Bottom of the lowest band, from local energies, in a simple cubic lattice with space group Pm3̄

A particle in the infinite continuum has H = −∇² + V, where

V = 0.3 C₁
C₁ = cos(2x + z) + cos(2x − z) + cyclic

Lengths are in units of a/2π and energies of (2πħ/a)²/2m, for a cube of side a. Reciprocal vectors G = (h, j, l) have integer entries, and |G|² = h² + j² + l². Bound the least energy E₀, which is measured from V's mean. “+ cyclic” adds the two images, under x → y → z → x, of all the terms before it in its sum.

Bounds are rounded outwards (lower ones down, upper ones up). Percentages come from the printed numbers.

Term by term, V ≥ v = −(0.3×6) = −1.8. To improve on E₀ ≥ −1.8, write H = (∇ + ∇S)†·(∇ + ∇S) + ε, with S real and periodic. Here ε = V + ∇²S − |∇S|² is the local energy of exp(−S). The first term is nonnegative and annihilates exp(−S), so min ε ≤ E₀ ≤ max ε (Barta).

Build S from C₁. Each symmetrized wave C below has −∇²C = tC, so its coefficient in ∇Cᵢ·∇Cⱼ is that in CᵢCⱼ times (tᵢ + tⱼ − t)/2.

wave | t | size at most
C₁ | 5 | 6
C₂ = cos 2x + cos 2y + cos 2z | 4 | 3
C₃ = cos 2x cos y cos z + cyclic | 6 | 3
C₄ = cos 3x cos 2y cos z + cyclic | 14 | 3
C₅ = cos 4x + cos 4y + cos 4z | 16 | 3
C₆ = cos(4x + 2z) + cos(4x − 2z) + cyclic | 20 | 6

C₁² = 3 + C₂ + 4 C₃ + 4 C₄ + C₅ + (1/2) C₆, so |∇C₁|² = 15 + 3 C₂ + 8 C₃ − 8 C₄ − 3 C₅ − (5/2) C₆

For S = s₁C₁, ε has mean −15 s₁², and its terms include C₁ times 0.3 − 5 s₁.

The coefficient 0.06 would make ∇²S cancel V. Taking just that, S = 0.06 C₁ gives
ε = −0.054 − 0.0108 C₂ − 0.0288 C₃ + 0.0288 C₄ + 0.0108 C₅ + 0.009 C₆.
The waves add up to at most 0.29160 in size, so E₀ ≥ −0.3456.

Tuned for the true minimum, S = 0.059 C₁ gives
ε = −0.052215 + 0.005 C₁ − 0.010443 C₂ − 0.027848 C₃ + 0.027848 C₄ + 0.010443 C₅ + 0.0087025 C₆.
Subdivision proves −0.1418 ≤ ε ≤ 0.031 everywhere.

Since min ε is concave in S, it can be maximized numerically, and then proved by subdivision. The listed waves join S in order of their terms' sizes in the last ε above. The shortfall is measured from the upper end of −0.054059 ≤ E₀ ≤ −0.054058, which Ritz's method and a Schur complement give in 693 fully symmetric functions (the ground state is positive, so it has that symmetry).

waves in S | rounded coefficient of C₁ | E₀ ≥ | relative shortfall | time
C₁ | 0.059 | −0.1418 | 162% | 63 ms
+ C₃, C₄ | 0.060 | −0.1085 | 101% | 0.6 s
+ C₂, C₅, C₆ | 0.060 | −0.0649 | 20% | 0.6 s
+ 6 more from the previous row's ε | 0.060 | −0.0600 | 11% | 0.8 s
+ 12 more from the previous row's ε | 0.060 | −0.05499 | 1.7% | 1.3 s

Second-order perturbation theory gives −0.3²×3/5 ≈ −0.05400, which is provably too high, by about 0.11% of |E₀|.

Scale V by λ, and compare the first row's bound and relative shortfall with those of the Schur complement on the 7 functions of least t, which lowers λV among the rest to a floor proved afresh for each λ. Barta's bounds use the unrounded coefficients.

λ | E₀ at most | floor of λV | rounded coefficient in S | Barta | Schur
0.25 | −0.00337517 | −0.45 | 0.015 | −0.00908 (169%) | −0.00337530 (0.0039%)
1 | −0.054058 | −1.8 | 0.059 | −0.1418 (162%) | −0.05423 (0.32%)
4 | −1.03 | −7.2 | 0.21 | −2.03 (97%) | −2.64 (156%)
16 | −15.1 | −28.8 | 0.46 | −16.4 (8.6%) | −26.9 (78%)

Barta's bound is the higher only at λ = 4 and 16.